Which orbitals give the best lower bound from a few operators: one N–N π bond and two lone pairs of azomethane with its N2–N3–C4 angle at 125°

Azomethane (C₂H₆N₂, SMILES C/N=N/C, with its heavy atoms numbered from the left), with its N2–N3–C4 angle set to 125°. Bond lengths in Å: N2–N3 1.24. We keep 6 electrons in 4 atom-centred combinations of RHF/6-31G* orbitals, and freeze the other 26. They are 1 = sp(N3), 2 = sp(N2), 3 = p(N2), 4 = p(N3).

Let a_p and b_p remove an up and a down electron from orbital p, and E_pq = a_p†a_q + b_p†b_q. Then H = Σ h_pq E_pq + ½ Σ (pq|rs) (E_pq E_rs − δ_qr E_ps) is defined by these rounded integrals, with h_pq = h_qp and (pq|rs) = (qp|rs) = (rs|pq). Any others are set to zero. That can drop small repulsion integrals, apart from their mean field, which we add to h. With that and the rounding, this H is only a model of the active space. Energies are in millihartree.
h11 = −2813, h22 = −2830, h33 = −2705, h44 = −2698, h12 = 113, h34 = −120
(11|11) = 771, (11|22) = 292, (11|33) = 332, (11|44) = 636, (22|22) = 773, (22|33) = 637, (22|44) = 329, (33|33) = 715, (33|44) = 377, (44|44) = 715
(12|12) = 3, (13|13) = 2, (14|14) = 73, (23|23) = 77, (24|24) = 2, (34|34) = 7
(11|12) = −6, (11|34) = −17, (22|12) = −5, (22|34) = −18, (33|12) = −11, (33|34) = −13, (44|12) = −11, (44|34) = −13
(13|14) = −6, (13|23) = −3, (14|23) = 4, (14|24) = −4, (23|24) = −7

E₀ is the lowest energy of this finite-basis H for 6 electrons with total spin 0. ⟨H⟩ is linear in the moments γ_pq = ⟨E_pq⟩ and Γ(pq|rs) = ⟨E_pq E_rs⟩ − δ_qr γ_ps, the spin-free one- and two-electron reduced density matrices (RDMs). As H is real, we can take the state to be real, with γ_pq = γ_qp and Γ(pq|rs) = Γ(rs|pq) = Γ(qp|sr). Minimizing ⟨H⟩ over all values of the moments that meet a chosen set of necessary conditions is a semidefinite program, and gives a lower bound (the variational 2-RDM method, or bootstrap).

Our operators are the excitations E_pq, the triplet excitations M_pq = √6 b_p†a_q, the singlet pairs S_pq = b_q a_p + b_p a_q, the triplet pairs T_pq = √6 a_q a_p, the hole pairs S† and T†, and c_p = √2 a_p and c†. The square roots only clear fractions. Averaging a state over all directions of its spin leaves γ and Γ unchanged, so we always do so, for trial states too. Then γ and Γ determine the averages of our operators' products. Normal ordering gives
⟨E_pq†E_rs⟩ = δ_pr γ_qs + Γ(qp|rs)
⟨M_pq†M_rs⟩ = 3δ_pr γ_qs − Γ(qp|rs) − 2Γ(qs|rp)
⟨S_pq†S_rs⟩ = Γ(pr|qs) + Γ(ps|qr)
⟨T_pq†T_rs⟩ = Γ(pr|qs) − Γ(ps|qr)
For holes, add 2δ_pq w_rs + 2δ_rs w_pq − δ_ps w_rq − δ_rq w_ps to each Γ(pq|rs), where w = δ − γ.

The N-representability conditions that we impose are:
- Sum rules, two for the number of electrons and one for the total spin: Σ γ_pp = 6, Σ_r Γ(pq|rr) = 5γ_pq and Σ_r Γ(pr|rq) = −γ_pq.
- Box bounds: 0 ≤ γ_pp ≤ 2, 0 ≤ Γ(pp|qq) ≤ 4, and any other γ is within ±1 and Γ within ±2.
- ⟨A†A⟩ ≥ 0 for each single operator A above.
- The square O†O has ⟨O†O⟩ ≥ 0 for every real combination O of the operators in a chosen basis, so that their moment matrix ⟨A†B⟩ is positive semidefinite. It has a block for each type of operator, and the constant 1 counts as type E. Complete blocks give the P (S, T), Q (S†, T†) and G (E, M) conditions. With only two holes, Q alone would already be exact.

This H is small enough to diagonalize, so we do that first. To make a trial state, we take the main kets of the exact lowest state, and optimize and round their amplitudes. This trial state, which we don't normalize, gives an upper bound. In its kets, pq creates the singlet pair a_p†b_q† + a_q†b_p†, and pp creates a_p†b_p†.
ψ = 20|11 22 34⟩ + 13|11 22 33⟩ + 13|11 22 44⟩ − |11 33 44⟩ − |22 33 44⟩
Its energy is U ≈ −10134.388, and its correlation energy, counted from the determinant of its most occupied natural orbitals, is 38. The orbitals hold 2.00, 2.00, 1.00 and 1.00 electrons. By the gap we mean U minus the lower bound, and by a gain or loss a rise or fall of the lower bound. We also solve with complete blocks beforehand, and use that bound and E₀ to judge our progress and decide when to stop.

We start with an empty basis. The bound is then −10885.

A complete block is the same condition in any orbitals, but a few operators are not, and nor are the box bounds. We add up to 16 operators in these orbitals, and then start again in delocalized orbitals and localized orbitals that span the same space. To set that budget, we made a first run in each set of orbitals, not shown here. Each could go past 13 operators while its gap was still large, but had to stop once it had 25 or more. They added 16, 19 and 24 respectively. We took the smallest number, but at least 13. At each step we look for single operators or small groups that would rule out the current minimizer, and shortlist them, mainly by cheap estimates that use ψ. We try each candidate by solving again, and keep the one that raises the bound most per operator. Those that we show or work through are picked afterwards: the winner, and a sample that favours large gains and violations. Choices are made before rounding, and ties or very near ties are broken arbitrarily. Gains, losses and computed bounds follow from the rounded gaps, so a very small gain or loss shows as zero. Moments, matrix entries, weights and other diagnostics are each rounded from unrounded values, so they can disagree in the last digits, or show as zero when small. Numbers are computed in floating point unless they are called proved. Proved bounds are rounded outwards, and the windows between them come from the printed numbers, as do percentages. By the minimizer we mean the optimal moments, taken near their analytic centre if they aren't unique.

The dual solution is a certificate: it writes ⟨H⟩ as the bound plus nonnegative terms, such as weighted squares. A term's slack is its value in ψ, so the slacks add up to the gap and show where the bound, or ψ, falls short. In a tight certificate, an operator's square can therefore have a large weight only if the operator nearly annihilates ψ. A certificate's split into squares isn't unique, so squares that we quote in different places can come from different splits.

Step 1. The gap is 751. We try 22 candidates, and show 14.
Terms with most slack, taking at most one from each block: 77(2 + Γ(23|23)) has 152; 73(2 + Γ(14|14)) has 144.
(a) The minimizer has Γ(23|23) = −2 (−0.02 in ψ; coefficient 77 in ⟨H⟩, counting every term with this moment), γ22 = 2, γ33 = 1, Γ(22|22) = 2 and Γ(33|33) = 0. For O = S22† + S33†,
⟨O†O⟩ = [4 − 4γ22 + 2Γ(22|22)] + [4 − 4γ33 + 2Γ(33|33)] + 4Γ(23|23) = 0.00 + 0.00 − 8.00 = −8.00, against 0.51 in ψ.
Adding S22† and S33† would constrain Γ(23|23), whose box-bound term has slack 152. They gain 154.
(b) The minimizer has Γ(34|34) = −2 (0.30 in ψ; coefficient 7 in ⟨H⟩) and Γ(12|12) = −2 (0.00 in ψ; coefficient 3 in ⟨H⟩). For A = S11†, B = S22†, C = S33† and D = S44†,
⟨A†A⟩ = 4 − 4γ11 + 2Γ(11|11) = 0
⟨A†B⟩ = 2Γ(12|12) = −4, ⟨B†B⟩ = 4 − 4γ22 + 2Γ(22|22) = 0
⟨A†C⟩ = 2Γ(13|13) = −4, ⟨B†C⟩ = 2Γ(23|23) = −4, ⟨C†C⟩ = 4 − 4γ33 + 2Γ(33|33) = 0
⟨A†D⟩ = 2Γ(14|14) = −4, ⟨B†D⟩ = 2Γ(24|24) = −4, ⟨C†D⟩ = 2Γ(34|34) = −4, ⟨D†D⟩ = 4 − 4γ44 + 2Γ(44|44) = 0
So O = A + B + C + D has ⟨O†O⟩ = −48, against 2.0 in ψ.
Adding S11†, S22†, S33† and S44† would constrain Γ(23|23), Γ(14|14), Γ(34|34), Γ(12|12) and 2 more, whose box-bound terms have slack 152 + 144 + 16 + 6 + 8 = 326. They gain 328.
(c) The minimizer has Γ(23|32) = −1. For O = E23 + 0.8 E32,
⟨O†O⟩ = [γ33 + Γ(23|32)] + 0.64[γ22 + Γ(23|32)] + 1.6Γ(23|23) = 0.00 + 0.64 − 3.20 = −2.56, against 0.60 in ψ.
Adding E23 and E32 would constrain Γ(23|23), whose box-bound term has slack 152. They gain 147.
Gains from other candidates: the constant and E21 → 91; E14 and E24 → 36; E14 and E41 → 139; M12 and M21 → 6; M12, M21 and M34 → 14; M13, M14 and M41 → 165; M14 and M41 → 139; M23 and M32 → 147; S11 and S44 → 119; S11†, S22† and S44† → 156; c1† and c2† → 106.
We keep S11†, S22†, S33† and S44†. The new certificate has S33† in the square of S33† + 0.51 S22† + 0.05 S44† + …, with weight 38, and its cross terms with S33† supply all of the coefficient 77 of Γ(23|23) in ⟨H⟩.

Step 2. The gap is 423. We try 23 candidates, and show 8.
(a) The minimizer has Γ(13|14) = 2 (0.04 in ψ; coefficient −12 in ⟨H⟩), γ11 = 2, γ33 = 1, γ44 = 1, Γ(11|11) = 2, Γ(33|44) = 1 and Γ(34|43) = 1. For O = S11† − 0.8 S34†,
⟨O†O⟩ = [4 − 4γ11 + 2Γ(11|11)] + 0.64[2 − γ33 − γ44 + Γ(33|44) + Γ(34|43)] − 3.2Γ(13|14) = 0.00 + 1.28 − 6.40 = −5.12, against 0.79 in ψ.
Adding S34† would constrain Γ(23|24), γ34 and Γ(13|14), whose box-bound terms have slack 28 + 25 + 24 = 77. It gains 73.
(b) The minimizer has Γ(23|24) = 2 (0.04 in ψ; coefficient −14 in ⟨H⟩), γ22 = 2, Γ(22|33) = 2, Γ(22|44) = 2, Γ(23|32) = −1 and Γ(24|42) = −1. For O = M24 + 0.8 M32,
⟨O†O⟩ = [3γ44 − 2Γ(22|44) − Γ(24|42)] + 0.64[3γ22 − 2Γ(22|33) − Γ(23|32)] − 4.8Γ(23|24) = 0.00 + 1.92 − 9.60 = −7.68, against 1.8 in ψ.
Adding M24 and M32 would constrain Γ(23|24), whose box-bound term has slack 28. They gain 28.
(c) The minimizer has Γ(13|23) = 2 (0.00 in ψ; coefficient −6 in ⟨H⟩), Γ(11|22) = 4, Γ(12|21) = −2 and Γ(33|33) = 0. For O = S12† − S33†,
⟨O†O⟩ = [2 − γ11 − γ22 + Γ(11|22) + Γ(12|21)] + [4 − 4γ33 + 2Γ(33|33)] − 4Γ(13|23) = 0.00 + 0.00 − 8.00 = −8.00, against 0.59 in ψ.
Adding S12† would constrain γ12, Γ(14|24), Γ(13|23) and Γ(12|22), whose box-bound terms have slack 106 + 16 + 12 + 4 = 138. It gains 46.
Gains from other candidates: E24 and E32 → 28; M12 and M22 → 20; M14, M31 and M42 → 40; S12, S33 and S44 → 28; c1† and c2† → 106.
We keep S34†, which puts a singlet pair into p(N2) and p(N3). The operator S34† + S44† puts an electron into the bonding combination of p(N2) and p(N3), φ3 + φ4 (where φ_p is orbital p), which already holds 1.91 electrons. So its square averages to only 0.17 in ψ, against 1.4 for S34† alone. The new certificate has S34† in the square of S33† + S44† − 0.64 S22† + 0.16 S34† + …, with weight 33, and its cross terms with S34† supply all of the coefficient −14 of Γ(23|24) in ⟨H⟩.

In tables, O combines the new operators, and perhaps some already in the basis, so that its square has a negative average at the minimizer.

Steps 3 to 9, showing only what we keep:
step | gap | add | O | ⟨O†O⟩ | in ψ | gain
3 | 350 | M33, M43 | M43 + 0.6 M33 | −2.3 | 0.01 | 109
4 | 240.6 | c1†, c2† | c1† − c2† | −2.0 | <0.01 | 105.7
5 | 134.9 | S12† | S12† + S22† | −8.0 | <0.01 | 95.8
6 | 39.1 | M12 | M12 − 0.9 M43 | −6.5 | 0.73 | 9.8
7 | 29.30 | T12†, T34† | T12† − T34† | −8.0 | 0 | 15.90
8 | 13.40 | T13†, T24† | T13† − T24† | −6.1 | 0 | 8.13
9 | 5.27 | T14† | T14† + T24† | −5.8 | 0 | 3.77

With 16 operators added, the bound is −10135.886 and the gap is 1.498.

The sum-of-squares certificate for the conditions that we chose, rounded to rational numbers and verified in exact arithmetic, proves E₀ ≥ −10135.886. These are some of its main squares:
weight | operator | slack
237 | S22† + 0.08 S33† + … | 0.12
216 | S11† + 0.08 S44† + … | 0.13
90 | M43 + 0.65 M33 + … | 0.002
To see why S22† and S33† go together, note that S22†|11 33 44⟩ = S33†|11 22 44⟩. These kets have amplitudes −1 and 13 in ψ, so they cancel in S22† + 0.077 S33†. Its square averages to less than 0.000001 in ψ, against 0.0035 for S22† alone.
Note that S11†|22 33 44⟩ = S44†|11 22 33⟩. These kets have amplitudes −1 and 13 in ψ, so they cancel in S11† + 0.077 S44†. Its square averages to less than 0.000001 in ψ, against 0.0035 for S11† alone.
The operator M43 + M33 puts an electron into the bonding combination of p(N3) and p(N2), φ4 + φ3, which already holds 1.91 electrons. So its square averages to only 0.26 in ψ, against 0.89 for M43 alone.

With the trial state, we have proved −10135.886 ≤ E₀ ≤ −10134.387, a window of 1.499, or 3.9% of ψ's correlation energy. Our earlier diagonalization gave E₀ ≈ −10134.443, so the lower bound is off by 1.443 and the upper by 0.056.

Now take delocalized orbitals. In terms of the first set of orbitals χ, they are:
1 = sp(N3) − sp(N2) ≈ 0.66χ1 − 0.75χ2
2 = π(N2–N3) ≈ 0.71χ3 + 0.71χ4
3 = sp(N3) + sp(N2) ≈ 0.75χ1 + 0.66χ2
4 = π*(N2–N3) ≈ 0.71χ3 − 0.71χ4
The integrals are rounded afresh, so E₀ may change a little:
h11 = −2938, h22 = −2822, h33 = −2705, h44 = −2581, h13 = −5, h24 = −3
(11|11) = 549, (11|22) = 478, (11|33) = 526, (11|44) = 511, (22|22) = 527, (22|33) = 454, (22|44) = 538, (33|33) = 527, (33|44) = 492, (44|44) = 579
(12|12) = 33, (13|13) = 237, (14|14) = 51, (23|23) = 30, (24|24) = 169, (34|34) = 39
(11|13) = −27, (11|24) = 19, (22|13) = 2, (33|13) = 27, (33|24) = −17
(12|14) = 5, (12|34) = −34, (13|24) = −152, (14|23) = −38, (23|34) = −3

As before, we first diagonalize H, solve with complete blocks, and make a trial state:
ψ = 50|11 22 33⟩ − 10|11 33 44⟩ − 2|11 22 44⟩ − 2|22 33 44⟩
Its energy is U ≈ −10133.196, and its correlation energy, counted from its first ket, is 38. The orbitals hold 2.00, 1.92, 2.00 and 0.08 electrons.

With the same starting basis, the bound is −13437.

Steps 1 to 3, showing only what we keep:
step | gap | add | O | ⟨O†O⟩ | in ψ | gain
1 | 3304 | E13, E24, E31 | E13 − E24 + E31 | −12 | 0.1 | 1690
2 | 1614 | E42 | E24 + 0.6 E42 | −1.7 | 0.31 | 285
3 | 1329 | E11 | E13 + E31 − 0.7 E11 | −3.6 | 2.0 | 175

Step 4. The gap is 1154. We try 22 candidates, and show 10.
Terms with most slack: 76(2 − Γ(14|23)) has 152; 76(2 − Γ(14|32)) has 152; 68(2 − Γ(12|34)) has 136.
(a) The minimizer has Γ(13|33) = −2 (0.00 in ψ; coefficient 54 in ⟨H⟩), γ11 = 2.00, γ13 = −0.38, γ33 = 1.99, Γ(11|11) = 2.00, Γ(11|13) = 0.25, Γ(11|33) = 3.97, Γ(13|31) = −1.98 and Γ(33|33) = 1.97. For O = E31 + 0.8 E33 − 0.6 E11,
⟨O†O⟩ = [γ11 + Γ(13|31)] + 0.64[γ33 + Γ(33|33)] + 0.36[γ11 + Γ(11|11)] + 1.6[γ13 + Γ(13|33)] − 1.2Γ(11|13) − 0.96Γ(11|33) = 0.02 + 2.53 + 1.44 − 3.81 − 0.30 − 3.81 = −3.93, against 0.17 in ψ.
Adding E33 would constrain Γ(13|33) and Γ(24|33), whose box-bound terms have slack 108 + 70 = 178. It gains 185.
(b) The minimizer has Γ(12|34) = 2 (0.00 in ψ; coefficient −68 in ⟨H⟩), Γ(14|32) = 2 (0.00 in ψ; coefficient −76 in ⟨H⟩), Γ(22|44) = 0.13 and Γ(24|42) = 0.08. For O = S24 − 0.8 S13,
⟨O†O⟩ = [Γ(22|44) + Γ(24|42)] + 0.64[Γ(11|33) + Γ(13|31)] − 1.6[Γ(12|34) + Γ(14|32)] = 0.21 + 1.27 − 6.40 = −4.92, against 1.3 in ψ.
Adding S13 and S24 would constrain Γ(14|32) and Γ(12|34), whose box-bound terms have slack 152 + 136 = 288. They gain 219.
Gains from other candidates: E14 and E32 → 151; E22 → 11; E44 → 4; M12 and M43 → 208; M14, M21 and M23 → 222; M14 and M23 → 201; M14, M23 and M34 → 214; S13† and S24† → 268.
We keep E33, which counts the electrons in sp(N3) + sp(N2). Note that E33|11 22 33⟩ = E11|11 22 33⟩. So this ket of ψ is annihilated by E33 − E11. Its square averages to 0.012 in ψ, against 4.0 for E33 alone. The new certificate has E33 in the square of E13 − 0.9 E24 + 0.8 E31 − 0.69 E11 + 0.68 E33 + …, with weight 22, and its cross terms with E33 supply all of the coefficient 54 of Γ(13|33) in ⟨H⟩.

Step 5. The gap is 969. We try 22 candidates, and show 13.
(a) The minimizer has Γ(23|43) = 2 (0.00 in ψ; coefficient −6 in ⟨H⟩) and Γ(12|34) = 2 (0.00 in ψ; coefficient −68 in ⟨H⟩). For A = M23, B = M14 and C = M34,
⟨A†A⟩ = 3γ33 − 2Γ(22|33) − Γ(23|32) = 0.30
⟨A†B⟩ = −2Γ(12|34) − Γ(14|32) = −6, ⟨B†B⟩ = 3γ44 − 2Γ(11|44) − Γ(14|41) = 0
⟨A†C⟩ = −3Γ(23|43) = −6, ⟨B†C⟩ = −2Γ(13|44) − Γ(14|43) = −4, ⟨C†C⟩ = 3γ44 − 2Γ(33|44) − Γ(34|43) = 0
So O = A + 0.9B + 0.9C has ⟨O†O⟩ = −28, against 0.2 in ψ.
Adding M14, M23 and M34 would constrain Γ(14|32), Γ(12|34), Γ(23|43) and Γ(13|44), whose box-bound terms have slack 152 + 136 + 12 + 1 = 301. They gain 219.
(b) The minimizer has Γ(23|23) = −2 (0.02 in ψ; coefficient 30 in ⟨H⟩), Γ(14|23) = 2 (0.00 in ψ; coefficient −76 in ⟨H⟩), Γ(14|32) = 2 (0.00 in ψ; coefficient −76 in ⟨H⟩), γ22 = 1.90, γ33 = 2, γ44 = 0.10, Γ(14|41) = −0.10 and Γ(23|32) = −1.90. For O = E14 − E23 − E32,
⟨O†O⟩ = [γ44 + Γ(14|41)] + [γ33 + Γ(23|32)] + [γ22 + Γ(23|32)] − 2Γ(14|32) − 2Γ(14|23) + 2Γ(23|23) = 0.00 + 0.10 + 0.00 − 4.00 − 4.00 − 4.00 = −11.90, against 0.1 in ψ.
Adding E14, E23 and E32 would constrain Γ(14|23), Γ(14|32) and Γ(23|23), whose box-bound terms have slack 152 + 152 + 60 = 364. They gain 363, though none of them helps alone.
(c) The minimizer has Γ(12|34) = 2 (0.00 in ψ; coefficient −68 in ⟨H⟩) and Γ(14|32) = 2 (0.00 in ψ; coefficient −76 in ⟨H⟩). For A = S13† and B = S24†,
⟨A†A⟩ = 2 − γ11 − γ33 + Γ(11|33) + Γ(13|31) = 0
⟨A†B⟩ = Γ(12|34) + Γ(14|32) = 4, ⟨B†B⟩ = 2 − γ22 − γ44 + Γ(22|44) + Γ(24|42) = 0.20
So O = A − B has ⟨O†O⟩ = −7.8, against 0 in ψ.
Adding S13† and S24† would constrain Γ(14|32) and Γ(12|34), whose box-bound terms have slack 152 + 136 = 288. They gain 271.
Gains from other candidates: E22 → 8; E44 → 8; M12 and M21 → 66; M14 and M21 → 20; M14, M21 and M23 → 227; M14 and M23 → 203; M21 and M34 → 227; M23 and M34 → 12; M32 and M41 → 186; S13 and S24 → 220.
We keep S13† and S24†. Since S13† puts an electron into the nearly full sp(N3) − sp(N2), it nearly annihilates ψ, and its square averages to about 0 there. The new certificate has S13† in the square of S13† − 0.11 S24†, with weight 313, and its cross terms with S13† supply all of the coefficient −68 of Γ(12|34) in ⟨H⟩.

Step 6. The gap is 698. We try 22 candidates, and show 10.
(a) The minimizer has Γ(23|43) = 2 (0.00 in ψ; coefficient −6 in ⟨H⟩). For A = M23 and B = M34,
⟨A†A⟩ = 3γ33 − 2Γ(22|33) − Γ(23|32) = 0.31
⟨A†B⟩ = −3Γ(23|43) = −6, ⟨B†B⟩ = 3γ44 − 2Γ(33|44) − Γ(34|43) = 0.00
So O = A + B has ⟨O†O⟩ = −12, against 0.2 in ψ.
Adding M23 and M34 would constrain Γ(23|43), whose box-bound term has slack 12. They gain 12. The new minimizer satisfies this square mainly by moving Γ(23|43) from 2 to 0.01.
(b) The minimizer has Γ(12|12) = −2 (0.02 in ψ; coefficient 33 in ⟨H⟩) and Γ(23|23) = −2 (0.02 in ψ; coefficient 30 in ⟨H⟩). For A = S22†, B = S11†, C = S33† and D = S44†,
⟨A†A⟩ = 4 − 4γ22 + 2Γ(22|22) = 0
⟨A†B⟩ = 2Γ(12|12) = −4, ⟨B†B⟩ = 4 − 4γ11 + 2Γ(11|11) = 0
⟨A†C⟩ = 2Γ(23|23) = −4, ⟨B†C⟩ = 2Γ(13|13) = 0.00, ⟨C†C⟩ = 4 − 4γ33 + 2Γ(33|33) = 0
⟨A†D⟩ = 2Γ(24|24) = −1.28, ⟨B†D⟩ = 2Γ(14|14) = −4, ⟨C†D⟩ = 2Γ(34|34) = −4, ⟨D†D⟩ = 4 − 4γ44 + 2Γ(44|44) = 3.59
So O = A + 0.9B + 0.9C + 0.7D has ⟨O†O⟩ = −25, against 0.7 in ψ.
Adding S11†, S22†, S33† and S44† would constrain Γ(14|14), Γ(34|34), Γ(12|12), Γ(23|23) and 2 more, whose box-bound terms have slack 98 + 75 + 67 + 60 + 32 = 332. They gain 353.
(c) The minimizer has Γ(14|23) = 2 (0.00 in ψ; coefficient −76 in ⟨H⟩), γ22 = 1.90, γ44 = 0.10, Γ(14|41) = −0.10 and Γ(23|32) = −1.90. For O = E14 − E32,
⟨O†O⟩ = [γ44 + Γ(14|41)] + [γ22 + Γ(23|32)] − 2Γ(14|23) = 0.00 + 0.00 − 4.00 = −4.00, against 0.01 in ψ.
Adding E14 and E32 would constrain Γ(14|23), whose box-bound term has slack 152. They gain 152, though neither helps alone.
Gains from other candidates: E14, E23 and E32 → 228; M12, M21, M23 and M32 → 129; M24 and M31 → 152; S11† → 20; S33† → 12; T12† and T34† → 152; T14† and T23† → 136.
We keep S11†, S22†, S33† and S44†. Note that S22†|11 33 44⟩ = S44†|11 22 33⟩. These kets have amplitudes −10 and 50 in ψ, so they cancel in S22† + 0.2 S44†. Its square averages to 0 in ψ, against 0.15 for S22† alone. The new certificate has S44† in the square of S22† + 0.91 S11† + 0.7 S33† + 0.28 S44† + …, with weight 50, and its cross terms with S44† supply all of the coefficient 51 of Γ(14|14) in ⟨H⟩.

Steps 7 and 8, showing only what we keep:
step | gap | add | O | ⟨O†O⟩ | in ψ | gain
7 | 345 | M13, M24, M31 | M24 + 0.7 M13 + 0.7 M31 | −11 | 0.2 | 286
8 | 58.6 | M11 | M11 − M24 | −7.8 | 0.23 | 31.4

With 16 operators added, the bound is −10160.35 and the gap is 27.15.

The sum-of-squares certificate for the conditions that we chose, rounded to rational numbers and verified in exact arithmetic, proves E₀ ≥ −10160.35. These are some of its main squares:
weight | operator | slack
220 | E24 − 0.5 E13 − 0.49 E31 + 0.22 E42 + … | 0.9
134 | S11† + 0.76 S33† + 0.1 S44† + 0.06 S22† + … | 0.1
79 | S22† + 0.22 S44† + 0.03 S24† + … | 0.1

With the trial state, we have proved −10160.35 ≤ E₀ ≤ −10133.19, a window of 27.16, or 71% of ψ's correlation energy. Our earlier diagonalization gave E₀ ≈ −10133.29, so the lower bound is off by 27.06 and the upper by 0.10.

Now take localized orbitals. In terms of the first set of orbitals χ, they are:
1 = sp(N3) ≈ χ1
2 = sp(N2) ≈ χ2
3 = π(N2–N3) ≈ 0.71χ3 + 0.71χ4
4 = π*(N2–N3) ≈ 0.71χ3 − 0.71χ4
The integrals are rounded afresh, so E₀ may change a little:
h11 = −2813, h22 = −2830, h33 = −2822, h44 = −2581, h12 = 117, h34 = −3
(11|11) = 771, (11|22) = 292, (11|33) = 467, (11|44) = 502, (22|22) = 773, (22|33) = 465, (22|44) = 501, (33|33) = 527, (33|44) = 538, (44|44) = 579
(12|12) = 3, (13|13) = 31, (14|14) = 44, (23|23) = 32, (24|24) = 46, (34|34) = 169
(11|12) = −6, (11|34) = −152, (22|12) = −5, (22|34) = 154, (33|12) = −12, (44|12) = −9
(13|14) = −35, (13|24) = 2, (14|23) = −2, (14|24) = −6, (23|24) = 37

As before, we first diagonalize H, solve with complete blocks, and make a trial state:
ψ = 200|11 22 33⟩ − 42|11 22 44⟩ − 7|11 33 44⟩ − 7|22 33 44⟩
Its energy is U ≈ −10133.287, and its correlation energy, counted from its first ket, is 38. The orbitals hold 2.00, 2.00, 1.92 and 0.09 electrons, each rounded separately.

With the same starting basis, the bound is −12791.

Steps 1 and 2, showing only what we keep:
step | gap | add | O | ⟨O†O⟩ | in ψ | gain
1 | 2658 | M32, M42 | M32 − 0.6 M42 | −5.0 | 2.3 | 398
2 | 2260 | M24 | M24 − 0.9 M32 | −10 | 0.2 | 236

Step 3. The gap is 2024. We try 22 candidates, and show 11.
(a) The minimizer has Γ(11|34) = 2 (0.00 in ψ; coefficient −304 in ⟨H⟩) and γ34 = −0.67 (0.00 in ψ; coefficient −6 in ⟨H⟩). For A = M13 and B = M14,
⟨A†A⟩ = 3γ33 − 2Γ(11|33) − Γ(13|31) = 0
⟨A†B⟩ = 3γ34 − 2Γ(11|34) − Γ(13|41) = −8, ⟨B†B⟩ = 3γ44 − 2Γ(11|44) − Γ(14|41) = 0
So O = A + B has ⟨O†O⟩ = −16, against less than 0.1 in ψ.
Adding M13 and M14 would constrain Γ(11|34), Γ(13|41), Γ(14|42), Γ(14|24) and 4 more, whose box-bound terms have slack 610 + 138 + 48 + 24 + 36 = 856. They gain 527, and separately they gain 3 and 33.
(b) The minimizer has Γ(23|23) = −2 (0.01 in ψ; coefficient 32 in ⟨H⟩), γ22 = 1.99, γ33 = 1.74, Γ(22|33) = 3.48 and Γ(23|32) = −1.74. For O = M23 − 0.9 M32,
⟨O†O⟩ = [3γ33 − 2Γ(22|33) − Γ(23|32)] + 0.81[3γ22 − 2Γ(22|33) − Γ(23|32)] + 5.4Γ(23|23) = 0.00 + 0.61 − 10.80 = −10.19, against 0.3 in ψ.
Adding M23 would constrain Γ(22|34), Γ(23|42) and Γ(23|23), whose box-bound terms have slack 161 + 76 + 64 = 301. It gains 63.
(c) The minimizer has Γ(13|13) = −2 (0.01 in ψ; coefficient 31 in ⟨H⟩), Γ(14|14) = −2 (−0.07 in ψ; coefficient 44 in ⟨H⟩), Γ(34|34) = −2 (−0.40 in ψ; coefficient 169 in ⟨H⟩), γ11 = 2, γ44 = 0.26, Γ(11|11) = 2, Γ(33|33) = 1.74 and Γ(44|44) = 0.26. For O = S11† + S33† + 0.8 S44†,
⟨O†O⟩ = [4 − 4γ11 + 2Γ(11|11)] + [4 − 4γ33 + 2Γ(33|33)] + 0.64[4 − 4γ44 + 2Γ(44|44)] + 4Γ(13|13) + 3.2Γ(14|14) + 3.2Γ(34|34) = 0.00 + 0.52 + 2.23 − 8.00 − 6.40 − 6.40 = −18.05, against 1.2 in ψ.
Adding S11†, S33† and S44† would constrain Γ(34|34), Γ(14|14) and Γ(13|13), whose box-bound terms have slack 270 + 85 + 62 = 417. They gain 373.
Gains from other candidates: M13 → 3; M13, M14 and M23 → 771; M14 → 33; S11, S33 and S44 → 346; S13 and S14 → 229; S33 and S44 → 219; S13† and S14† → 276; T13† and T14† → 208.
We keep M13 and M14. Since M13 puts an electron into the nearly full sp(N3), it nearly annihilates ψ, and its square averages to only 0.0070 there. The new certificate has M13 in the square of M13 + 0.72 M14 + 0.03 M42, with weight 73, and its cross terms with M13 supply −209 of the coefficient −304 of Γ(11|34) in ⟨H⟩.

Step 4. The gap is 1497. We try 22 candidates, and show 9.
Terms with most slack: 148(2 − Γ(11|34)) has 296; 169(2 + Γ(34|34)) has 270.
(a) The minimizer has Γ(23|23) = −2 (0.01 in ψ; coefficient 32 in ⟨H⟩), γ22 = 1.98, γ33 = 1.70, Γ(22|33) = 3.38 and Γ(23|32) = −1.69. For O = M23 − 0.9 M32,
⟨O†O⟩ = [3γ33 − 2Γ(22|33) − Γ(23|32)] + 0.81[3γ22 − 2Γ(22|33) − Γ(23|32)] + 5.4Γ(23|23) = 0.03 + 0.70 − 10.80 = −10.07, against 0.3 in ψ.
Adding M23 would constrain Γ(23|23), Γ(13|32) and Γ(14|32), whose box-bound terms have slack 64 + 24 + 8 = 96. It gains 244.
(b) The minimizer has Γ(13|13) = −2 (0.01 in ψ; coefficient 31 in ⟨H⟩), Γ(14|14) = −2 (−0.07 in ψ; coefficient 44 in ⟨H⟩), Γ(34|34) = −2 (−0.40 in ψ; coefficient 169 in ⟨H⟩), γ11 = 1.98, γ44 = 0.33, Γ(11|11) = 1.97, Γ(33|33) = 1.70 and Γ(44|44) = 0.33. For O = S11† + 0.9 S33† + 0.8 S44†,
⟨O†O⟩ = [4 − 4γ11 + 2Γ(11|11)] + 0.81[4 − 4γ33 + 2Γ(33|33)] + 0.64[4 − 4γ44 + 2Γ(44|44)] + 3.6Γ(13|13) + 3.2Γ(14|14) + 2.88Γ(34|34) = 0.02 + 0.49 + 2.14 − 7.20 − 6.40 − 5.76 = −16.71, against 1.3 in ψ.
Adding S11†, S33† and S44† would constrain Γ(34|34), Γ(14|14) and Γ(13|13), whose box-bound terms have slack 270 + 85 + 62 = 417. They gain 358.
(c) For O = S33† + 0.7 S44†,
⟨O†O⟩ = [4 − 4γ33 + 2Γ(33|33)] + 0.49[4 − 4γ44 + 2Γ(44|44)] + 2.8Γ(34|34) = 0.60 + 1.64 − 5.60 = −3.36, against 0.92 in ψ.
Adding S33† and S44† would constrain Γ(34|34), whose box-bound term has slack 270. They gain 209.
Gains from other candidates: E34 and E43 → 192; M31 → 207; M41 → 202; S11, S33 and S44 → 334; S33 and S44 → 195; S22† and S33† → 64.
We keep M23, which moves an electron from π(N2–N3) to sp(N2) and flips its spin.

Step 5. The gap is 1253. We try 22 candidates, and show 9.
(a) The minimizer has Γ(11|34) = 2 (0.00 in ψ; coefficient −304 in ⟨H⟩) and Γ(13|41) = −2 (0.00 in ψ; coefficient −70 in ⟨H⟩). For A = T13† and B = T14†,
⟨A†A⟩ = 6 − 3γ11 − 3γ33 + Γ(11|33) − Γ(13|31) = 0
⟨A†B⟩ = −3γ34 + Γ(11|34) − Γ(13|41) = 3.55, ⟨B†B⟩ = 6 − 3γ11 − 3γ44 + Γ(11|44) − Γ(14|41) = 0
So O = A − B has ⟨O†O⟩ = −7.1, against 0 in ψ.
Adding T13† and T14† would constrain Γ(13|41) and Γ(11|34), whose box-bound terms have slack 281 + 85 = 366. They gain 306.
(b) The minimizer has Γ(13|13) = −2 (0.01 in ψ; coefficient 31 in ⟨H⟩), γ11 = 1.48, γ33 = 1.87, Γ(11|33) = 2.70 and Γ(13|31) = −1.35. For O = M31 − 0.9 M13,
⟨O†O⟩ = [3γ11 − 2Γ(11|33) − Γ(13|31)] + 0.81[3γ33 − 2Γ(11|33) − Γ(13|31)] + 5.4Γ(13|13) = 0.39 + 1.26 − 10.80 = −9.15, against 0.33 in ψ.
Adding M31 would constrain γ12, Γ(13|14), Γ(13|13) and Γ(13|42), whose box-bound terms have slack 150 + 140 + 62 + 8 = 360. It gains 299.
(c) The minimizer has Γ(13|14) = 2 (0.00 in ψ; coefficient −70 in ⟨H⟩), Γ(11|44) = 1.30 and Γ(14|41) = −0.65. For O = M13 + 0.9 M41,
⟨O†O⟩ = [3γ33 − 2Γ(11|33) − Γ(13|31)] + 0.81[3γ11 − 2Γ(11|44) − Γ(14|41)] − 5.4Γ(13|14) = 1.56 + 2.02 − 10.80 = −7.22, against 4.7 in ψ.
Adding M41 would constrain γ12, Γ(13|14), Γ(14|14), Γ(14|42) and Γ(14|32), whose box-bound terms have slack 150 + 140 + 85 + 30 + 8 = 413. It gains 208.
Gains from other candidates: E11, E34 and E43 → 427; E13 and E14 → 141; E34 and E43 → 268; M12, M21 and M43 → 17; S11†, S33† and S44† → 425; S11† and S34† → 140.
We keep M31, which moves an electron from sp(N3) to π(N2–N3) and flips its spin. The new certificate has M31 in the square of M32 + 0.94 M31 − 0.62 M42 + 0.47 M14 + …, with weight 27, and its cross terms with M31 supply all of the coefficient −70 of Γ(13|14) in ⟨H⟩.

Steps 6 to 10, showing only what we keep:
step | gap | add | O | ⟨O†O⟩ | in ψ | gain
6 | 954 | E11, E22, E34, E43 | E34 + 0.9 E43 − 0.8 E11 + 0.7 E22 | −13 | 1.0 | 761
7 | 193.4 | M41 | M14 − 0.7 M41 | −5.8 | 2.5 | 81.6
8 | 111.8 | E12, E21 | E12 + E21 + 0.6 E22 | −7.4 | 1.4 | 38.6
9 | 73.2 | E33 | E21 + 0.9 E12 − 0.9 E33 + 0.8 E22 | −2.5 | 0.16 | 16.2
10 | 57.0 | 1 | E33 − 0.6 E12 − 0.6 E21 − 1.9 | −0.23 | 0.17 | 2.8

With 16 operators added, the bound is −10187.5 and the gap is 54.2.

The sum-of-squares certificate for the conditions that we chose, rounded to rational numbers and verified in exact arithmetic, proves E₀ ≥ −10187.6. These are some of its main squares:
weight | operator | slack
192 | E34 + 0.44 E43 − 0.29 E11 + 0.29 E22 + … | 20
62 | M24 − 0.59 M23 − 0.3 M32 − 0.12 M42 + … | 4
59 | M14 + 0.58 M13 + 0.29 M31 − 0.13 M41 + … | 4

With the trial state, we have proved −10187.6 ≤ E₀ ≤ −10133.2, a window of 54.4, or 1.4 times ψ's correlation energy. Our earlier diagonalization gave E₀ ≈ −10133.3, so the lower bound is off by 54.3 and the upper by 0.1.

Each set of orbitals has its own trial state, and complete blocks would leave them gaps of 0.055, 0.096 and 0.007. So to compare them, we give how far each gap is above that:
operators added, at most | atom-centred orbitals | delocalized orbitals | localized orbitals
0 | 751 | 3304 | 2658
3 | 751 | 1614 | 2024
6 | 350 | 969 | 1253
10 | 39.0 | 698 | 954
13 | 13.34 | 345 | 111.8
16 | 1.443 | 27.05 | 54.2